Three-index conditions on a few orbitals: quintet MnB, (10e, 10o)

The bond length is set to 1.78 Å. H is the Coulomb Hamiltonian of 10 electrons in the 10 natural orbitals of a ⁵A₂ CASSCF/def2-SVP solution, with 10 inner orbitals (6 a₁, 2 b₁, 2 b₂) kept full. This finite model is defined by its integrals in double precision, and its lower bounds say nothing about the continuum.

Orbitals (C2v labels; main atomic weights):
1 (a₁): σ; B 2s 77%, Mn 4s 11%
2 (b₁), 3 (b₂): π; Mn 3d 65%, B 2p 34%
4 (a₁), 5 (a₂): Mn 3dδ
6 (a₁): σ; Mn 4s 56%, B 2p 25%
7 (a₁): σ on Mn; Mn 3d 80%
8 (b₁), 9 (b₂): π*; B 2p 62%, Mn 3d 35%
10 (a₁): σ*; B 2p 65%, Mn 4s 21%

The determinant Φ with occupations |2221111000⟩ and unpaired spins up lies at −1173.9349 hartree. E is H's lowest quintet eigenvalue, in millihartree (mEh) from there, and −E will be called the correlation energy. On which orbitals must T1 and T2′ be imposed to mend the DQG lower bound?

Energy bounds are rounded outwards (lower ones down, upper ones up). The gaps and percentages that follow come from the printed numbers.

⟨H⟩ is linear in the one- and two-electron density matrices (the moments), so its minimum under conditions that every state obeys is a lower bound, here certified in interval arithmetic. The minimizing moments are called the optimum. With annihilators a, occupations n = a†a and their total N, ⟨B†B⟩ ≥ 0 for any linear combination B of monomials aa (D), a†a† (Q) or a†a (G). For aaa (T1) or a†aa (T2), the three-electron terms cancel in ⟨B†B + BB†⟩ ≥ 0. T2′ is ⟨B†B + CC†⟩ ≥ 0, where C is of type a†aa and B adds single annihilators to it. The moments are averaged over the quintet (Ψ's below, too), and obey the sum rules ⟨S²⟩ = 6 and ⟨X(N − 10)⟩ = 0 for X = 1 or a†a.

Full CI (3,135 ⁵A₂ functions) gives a state Ψ with the leading weights |2221111000⟩ 0.549, |2121111100⟩ 0.078, |2211111010⟩ 0.078, |2021111200⟩ 0.049, |2201111020⟩ 0.049, |2111111110⟩ 0.047 and occupations 1.912, 1.648, 1.648, 1.000, 1.000, 0.998, 0.988, 0.354, 0.354, 0.097. With such a weight, Φ may lie well above the Hartree–Fock determinant, which would make relative gaps look smaller. Another quintet lies only about 28 mEh higher, so an optimum may resemble a mixture of states more than Ψ. Ψ proves E ≤ −274.56 and is numerically exact, so a lower bound's gap to that is its own slack. DQG gives E ≥ −354.4 in 0.5 s, a gap of 79.84 mEh, or 29% of the correlation energy.

Restricted to k orbitals, T1 and T2′ are matrices with one row for each operator, or k(2k² − k + 1) spin-adapted rows. The DQG optimum, with (uncertified) occupations 1.850, 1.532, 1.532, 1.001, 1.001, 1.103, 1.208, 0.292, 0.292, 0.188, violates them by over 10⁻⁵ on 24 of the 45 pairs, 116 of the 120 triples and 210 of the 210 quadruples of orbitals. An eigenvalue is the least value of a condition's mean square over B with coefficients of norm 1. Each line below adds the conditions on one of the most violated sets to DQG, or on all sets of a size at once, as separate matrices.
orbitals | rows | lowest eigenvalue | E ≥ | DQG gap closed
{2,8} | 14 | −0.038 | −353.9 | 0.6%
{3,9} | 14 | −0.038 | −353.9 | 0.6%
{2,6,8} | 48 | −0.049 | −353.5 | 1.1%
{3,6,9} | 48 | −0.049 | −353.5 | 1.1%
{6,8,9} | 48 | −0.047 | −353.7 | 0.9%
{2,4,6,8} | 116 | −0.062 | −352.1 | 2.9%
{3,4,6,9} | 116 | −0.062 | −352.1 | 2.9%
{1,6,7,10} | 116 | −0.061 | −345.5 | 11%
{4,6,8,9} | 116 | −0.061 | −353.5 | 1.1%
all pairs | 630 | – | −352.7 | 2.1%
all triples | 5760 | – | −345.0 | 12%

Now grow the best of those quadruples, 1, 6 [σ], 7 [σ on Mn] and 10 [σ*], by adding each time the orbital that exposes the lowest eigenvalue. The DQG optimum violates T1 on the set. For B = a₁₀↑a₇↑a₁↑ (braces are anticommutators), {B†, B} = n₁↑n₇↑n₁₀↑ + (1−n₁↑)(1−n₇↑)(1−n₁₀↑) = 1 − n₁↑ − n₇↑ − n₁₀↑ + n₁↑n₇↑ + n₁↑n₁₀↑ + n₇↑n₁₀↑ has the mean 0.015 in Ψ, but −0.016 in that optimum.
The DQG optimum violates T2′ on the set. For B = a†₁₀↓a₁₀↑a₇↑, {B†, B} = n₇↑n₁₀↑(1−n₁₀↓) + (1−n₇↑)(1−n₁₀↑)n₁₀↓ = n₁₀↓ + n₇↑n₁₀↑ − n₇↑n₁₀↓ − n₁₀↑n₁₀↓ has the mean 0.034 in Ψ, but −0.012 in that optimum. With 116 rows on {1,6,7,10} (0.5 s), E ≥ −345.5: 11% of the DQG gap is closed.

Adding orbital 2, 3, 4, 5, 8 or 9 would expose an eigenvalue of −0.020, −0.020, −0.040, −0.040, −0.020 or −0.020, so 4 [Mn 3dδ] is next. The previous optimum violates T1 on the enlarged set. For B = a₄↓a₄↑a₁↑, {B†, B} = n₁↑n₄↑n₄↓ + (1−n₁↑)(1−n₄↑)(1−n₄↓) = 1 − n₁↑ − n₄↑ − n₄↓ + n₁↑n₄↑ + n₁↑n₄↓ + n₄↑n₄↓ has the mean 0.001 in Ψ, but −0.003 in that optimum.
The previous optimum violates T2′ on the enlarged set. Take B₁ = a†₄↓a₁₀↑a₇↓ and B₂ = a†₄↑a₁₀↑a₇↑.
rounded mean of | Ψ | optimum
{B₁†, B₁} = (1−n₄↓)n₇↓n₁₀↑ + n₄↓(1−n₇↓)(1−n₁₀↑) = n₄↓ − n₄↓n₇↓ − n₄↓n₁₀↑ + n₇↓n₁₀↑ | 0.172 | 0.125
{B₂†, B₂} = (1−n₄↑)n₇↑n₁₀↑ + n₄↑(1−n₇↑)(1−n₁₀↑) | 0.166 | 0.122
{B₁†, B₂} = −[n₁₀↑ + (1−n₁₀↑)]a†₄↑a†₇↓a₇↑a₄↓ = −a†₄↑a†₇↓a₇↑a₄↓ | −0.156 | −0.130
In the last column the cross term's size exceeds the Cauchy–Schwarz limit √(0.125×0.122) = 0.123. For B = B₁ + B₂, ⟨B†B + BB†⟩ = 0.125 + 0.122 − 2×0.130 = −0.013, against 0.026 in Ψ. With 230 rows on {1,4,6,7,10} (0.7 s), E ≥ −344.3: 13% of the DQG gap is closed.

Adding orbital 2, 3, 5, 8 or 9 would expose an eigenvalue of −0.038, −0.038, −0.033, −0.034 or −0.034, so 2 [π] is next. The previous optimum violates T1 on the enlarged set. Take B₁ = a₁₀↑a₄↑a₂↓ and B₂ = a₄↓a₄↑a₂↑.
rounded mean of | Ψ | optimum
{B₁†, B₁} = n₂↓n₄↑n₁₀↑ + (1−n₂↓)(1−n₄↑)(1−n₁₀↑) = 1 − n₂↓ − n₄↑ − n₁₀↑ + n₂↓n₄↑ + n₂↓n₁₀↑ + n₄↑n₁₀↑ | 0.1018 | 0.0956
{B₂†, B₂} = n₂↑n₄↑n₄↓ + (1−n₂↑)(1−n₄↑)(1−n₄↓) | 0.0006 | −0.0004
{B₁†, B₂} = [n₄↑ + (1−n₄↑)]a†₂↓a†₁₀↑a₄↓a₂↑ = a†₂↓a†₁₀↑a₄↓a₂↑ | 0.0009 | 0.0108
The last column's −0.0004 for B₂ is already impossible, and the cross term makes it worse. For B = B₁ − 6B₂, ⟨B†B + BB†⟩ = 0.0956 − 36×0.0004 − 12×0.0108 = −0.0484, against 0.1126 in Ψ.
The previous optimum violates T2′ on the enlarged set. Take B₁ = n₂↑a₄↑, B₂ = a†₂↓a₄↓a₂↑, B₃ = a†₁↓a₄↓a₄↑ and B₄ = a†₁₀↓a₄↓a₄↑.
rounded mean of | Ψ | optimum
{B₁†, B₁} = n₂↑n₄↑ + n₂↑(1−n₄↑) = n₂↑ | 0.82380 | 0.78538
{B₂†, B₂} = n₂↑(1−n₂↓)n₄↓ + (1−n₂↑)n₂↓(1−n₄↓) | 0.09949 | 0.10634
{B₃†, B₃} = (1−n₁↓)n₄↑n₄↓ + n₁↓(1−n₄↑)(1−n₄↓) | 0.00059 | 0.00316
{B₄†, B₄} = n₄↑n₄↓(1−n₁₀↓) + (1−n₄↑)(1−n₄↓)n₁₀↓ | 0.00082 | 0.00308
{B₁†, B₂} = −a†₂↓a₄↓a₂↑a†₂↑a†₄↑a₂↑ = a†₂↓a†₄↑a₄↓a₂↑ | −0.00904 | 0.01653
{B₁†, B₃} = [n₂↑n₄↑ + n₂↑(1−n₄↑)]a†₁↓a₄↓ = n₂↑a†₁↓a₄↓ | −0.00101 | −0.00526
{B₁†, B₄} = [n₂↑n₄↑ + n₂↑(1−n₄↑)]a†₁₀↓a₄↓ = n₂↑a†₁₀↓a₄↓ | −0.00090 | −0.00938
{B₂†, B₃} = −[n₄↓ + (1−n₄↓)]a†₁↓a†₂↑a₄↑a₂↓ = −a†₁↓a†₂↑a₄↑a₂↓ | 0.00110 | 0.01037
{B₂†, B₄} = [n₄↓ + (1−n₄↓)]a†₂↑a†₁₀↓a₄↑a₂↓ = a†₂↑a†₁₀↓a₄↑a₂↓ | 0.00086 | 0.01085
{B₃†, B₄} = −[n₄↑n₄↓ − (1−n₄↑)(1−n₄↓)]a†₁₀↓a₁↓ = (1 − n₄↑ − n₄↓)a†₁₀↓a₁↓ | −0.00002 | −0.00096
For B = B₁ − 6B₂ + 28B₃ + 30B₄, the last column gives ⟨B†B + BB†⟩ = 0.78538 + 36×0.10634 + 784×0.00316 + 900×0.00308 − 12×0.01653 − 56×0.00526 − 60×0.00938 − 336×0.01037 − 360×0.01085 − 1680×0.00096 = −0.19578, against 4.89112 in Ψ. With 402 rows on {1,2,4,6,7,10} (1 s), E ≥ −342.9: 14% of the DQG gap is closed.

Adding orbital 3, 5, 8 or 9 would expose an eigenvalue of −0.060, −0.035, −0.070 or −0.035, so 8 [π*] is next. With 644 rows on {1,2,4,6,7,8,10} (3.1 s), E ≥ −331.0: 29% of the DQG gap is closed.

Adding orbital 3, 5 or 9 would expose an eigenvalue of −0.053, −0.082 or −0.052, so 5 [Mn 3dδ] is next. With 968 rows on {1,2,4,5,6,7,8,10} (4.2 s), E ≥ −328.1: 33% of the DQG gap is closed.

Adding orbital 3 or 9 would expose an eigenvalue of −0.071 or −0.066, so 3 [π] is next. With 1,386 rows on {1,2,3,4,5,6,7,8,10} (5.7 s), E ≥ −320.0: 43% of the DQG gap is closed.

Orbital 9 [π*] comes last. With 1,910 rows on {1,2,3,4,5,6,7,8,9,10} (11 s), E ≥ −289.12: 82% of the DQG gap is closed, and 14.56 mEh (5.3% of the correlation energy) is left.

So 9 of the 10 orbitals, with 73% of the rows, bring 53% of what all 10 gain.